The best shape of cluster for the Hubbard model on the square lattice of plaquettes at n = 1

Spin-½ electrons move on an infinite two-dimensional lattice with sites A, B, C and D in each cell. Each cell's bonds, with the far end's cell offset in brackets, are of two types:
  α (in plaquettes): A–B, A–C, B–D, C–D, with t = 1
  β (between plaquettes): B–A(1,0), D–C(1,0), C–A(0,1), D–B(0,1), with t = 0.3
Each site has four bonds.

  H = −Σ_bonds t T_ij + Σ_sites (U/2) q_i²,

with T_ij = Σ_σ (c†_iσ c_jσ + h.c.) and q_i = n_i − 1. Here U = 1. There is n = 1 electron per site, and e is the ground-state energy per site.

Which of these clusters of five sites gives the highest lower bound on e? Sites are named by position, so B10 is site B of cell (1,0).
  (a) B01 C10 A11 B11 A21
  (b) A00 B00 D00 C10 A11
  (c) B00 D00 A01 B01 C10
  (d) B00 C00 D00 A01 C10
  (e) A01 B01 D01 C10 A11
  (f) B00 C00 D00 B01 C10
  (g) A00 B00 C00 A01 B01
  (h) A00 B00 D00 A10 C10
  (i) A00 B00 C00 D00 A01

Bounds are rounded outwards (lower ones down, upper ones up). Gaps come from the printed numbers.

Averaging a ground state over the lattice's symmetries keeps its energy and gives equivalent terms equal means. All sites are equivalent. So if a cluster operator h has the same total coefficient, for each type of term, as one cell of H, then 4e = ⟨h⟩, which is at least the lowest level λ of h over all sectors of particle number and Sᶻ. Particle–hole symmetry makes a chemical potential unnecessary. A cluster's means refer to the lowest state of h, or to a mixture if there are several. A cell has four α bonds and four β bonds, so with the sites numbered as listed, equal weights are:
cluster | bonds | shape | weight of a bond (α, β) | of a site
(a) | α 34, β 13 23 45 | tree | 4, 4/3 | 4/5
(b) | α 12 23, β 34 45 | path | 2, 2 | 4/5
(c) | α 12 34, β 24 25 | tree | 2, 2 | 4/5
(d) | α 13 23, β 24 35 | tree | 2, 2 | 4/5
(e) | α 12 23, β 25 45 | tree | 2, 2 | 4/5
(f) | α 13 23, β 34 35 | star | 2, 2 | 4/5
(g) | α 12 13 45, β 34 | path | 4/3, 4 | 4/5
(h) | α 12 23 45, β 24 35 | 4-ring, one dangling site | 4/3, 2 | 4/5
(i) | α 12 13 24 34, β 35 | 4-ring, one dangling site | 1, 4 | 4/5

Upper bounds come from trial states. Uncorrelated sites, filled at random so as to minimize just the on-site terms, have energy 0. A Hartree–Fock state (local spins up to 0.19, hardly any net spin) gives e ≤ −0.9047. Separate strips holding 3/4 of the bonds, in matrix-product states of bond dimension 50, give e ≤ −0.8814. A gap is the distance from a lower bound to −0.9047, relative to the energy 0.9047 gained over the uncorrelated sites.

N lists the particle numbers in one optimal mixture, with uncertified probabilities.
cluster | equal weights | optimized weights | gap | N | seconds
(a) | −1.9324 | −1.8094 | 100% | 3 (0.027), 4 (0.115), 5 (0.716), 6 (0.115), 7 (0.027) | 0.2
(b) | −1.5790 | −1.5343 | 70% | 4 (0.155), 5 (0.690), 6 (0.155) | 0.2
(c) | −1.8689 | −1.8094 | 100% | 4 (0.215), 5 (0.570), 6 (0.215) | 0.2
(d) | −1.4867 | −1.3065 | 44% | 2 (0.014), 3 (0.074), 4 (0.158), 5 (0.509), 6 (0.158), 7 (0.074), 8 (0.013) | 0.2
(e) | −1.5357 | −1.3065 | 44% | 2 (0.096), 3 (0.039), 4 (0.015), 5 (0.699), 6 (0.015), 7 (0.039), 8 (0.097) | 0.1
(f) | −1.3524 | −1.2475 | 38% | 2 (0.014), 3 (0.084), 4 (0.257), 5 (0.289), 6 (0.257), 7 (0.085), 8 (0.014) | 0.1
(g) | −1.5638 | −1.5106 | 67% | 4 (0.118), 5 (0.765), 6 (0.117) | 0.2
(h) | −1.4348 | −1.3026 | 44% | 4 (0.11), 5 (0.78), 6 (0.11) | 0.2
(i) | −1.2761 | −1.1970 | 32% | 4 (0.084), 5 (0.832), 6 (0.084) | 0.1

Cluster (i) is best either way. Reweighting helps (e) most, by 0.2292.

The weights of (a) round to
  h = −4 T_34 − 1.2(T_13 + T_23)/2 + 1.35 q_3² + 0.65 q_4².
With 0, 1, 2, … electrons the lowest levels are about 2.00, −3.09, −7.237, −7.238, −7.238, −7.238, −7.238, −7.238, −7.237, −3.09, 2.00. The proved minimum gives e ≥ −7.2377/4 ≥ −1.8095. A separate certificate, not shown, has less rounded coefficients, and its own minimum over all particle numbers gives −1.8094.

The weights of (f) round to
  h = −4(T_13 + T_23)/2 − 1.2(T_34 + T_35)/2 + 2 q_3².
The levels are about 2.00, −2.12, −4.990, −4.990, −4.990, −4.990, −4.990, −4.990, −4.990, −2.12, 2.00. The proved minimum gives e ≥ −4.9900/4 = −1.2475.

For (i), h is the sum over rows of the coefficient times the average of the operators.
operators | equal share | mean at equal shares (uncertified) | optimized coefficient, rounded
T_ij on α bonds, total −4:
  T_12, T_24 | 1/2 | 1.23 | −1.14
  T_13, T_34 | 1/2 | 0.67 | −2.86
q_i², total 2:
  q_1², q_4² | 2/5 | 0.32 | 0
  q_2² | 1/5 | 0.44 | 0.29
  q_3² | 1/5 | 0.45 | 1.59
  q_5² | 1/5 | 0.42 | 0.12
The terms that leave no choice add −1.2 T_35.
The levels are about 2.00, −1.34, −3.82, −4.39, −4.788, −4.788, −4.788, −4.39, −3.82, −1.34, 2.00. The proved minimum gives e ≥ −4.7879/4 ≥ −1.1970. Equal weights let ⟨T_12⟩ exceed ⟨T_13⟩ by 0.56, and the optimum brings both to about 0.99.

The gap 0.2923 of (i) splits among the terms of H by the difference of their uncertified means:
term | coefficient per site | mean in the bound | in the best trial state | part of the gap
T_ij on α bonds | −1 | 0.9884 | 0.9744 | 0.0140
T_ij on β bonds | −0.3 | 1.3787 | 0.4762 | 0.2708
q_i² | 0.5 | 0.4100 | 0.4250 | 0.0075

Two shapes can share H, each adding its own λ. Pairing (i) with (f) gives −1.0905, with (h) −1.1086, with (a) −1.1541 and with (c) −1.1541, and pairing it with (b), (d), (e) or (g) gains nothing at this precision.

Result: −1.0905 ≤ e ≤ −0.9047, a gap of 21%. The lower bound comes from pairing (i) with (f), by a separate certificate that is not shown.

With U tripled, the optimized bounds become (a) −1.4246, (b) −1.1455, (c) −1.4245, (d) −0.9573, (e) −0.9587, (f) −0.9045, (g) −1.1245, (h) −0.9458 and (i) −0.8570, so the lead is unchanged.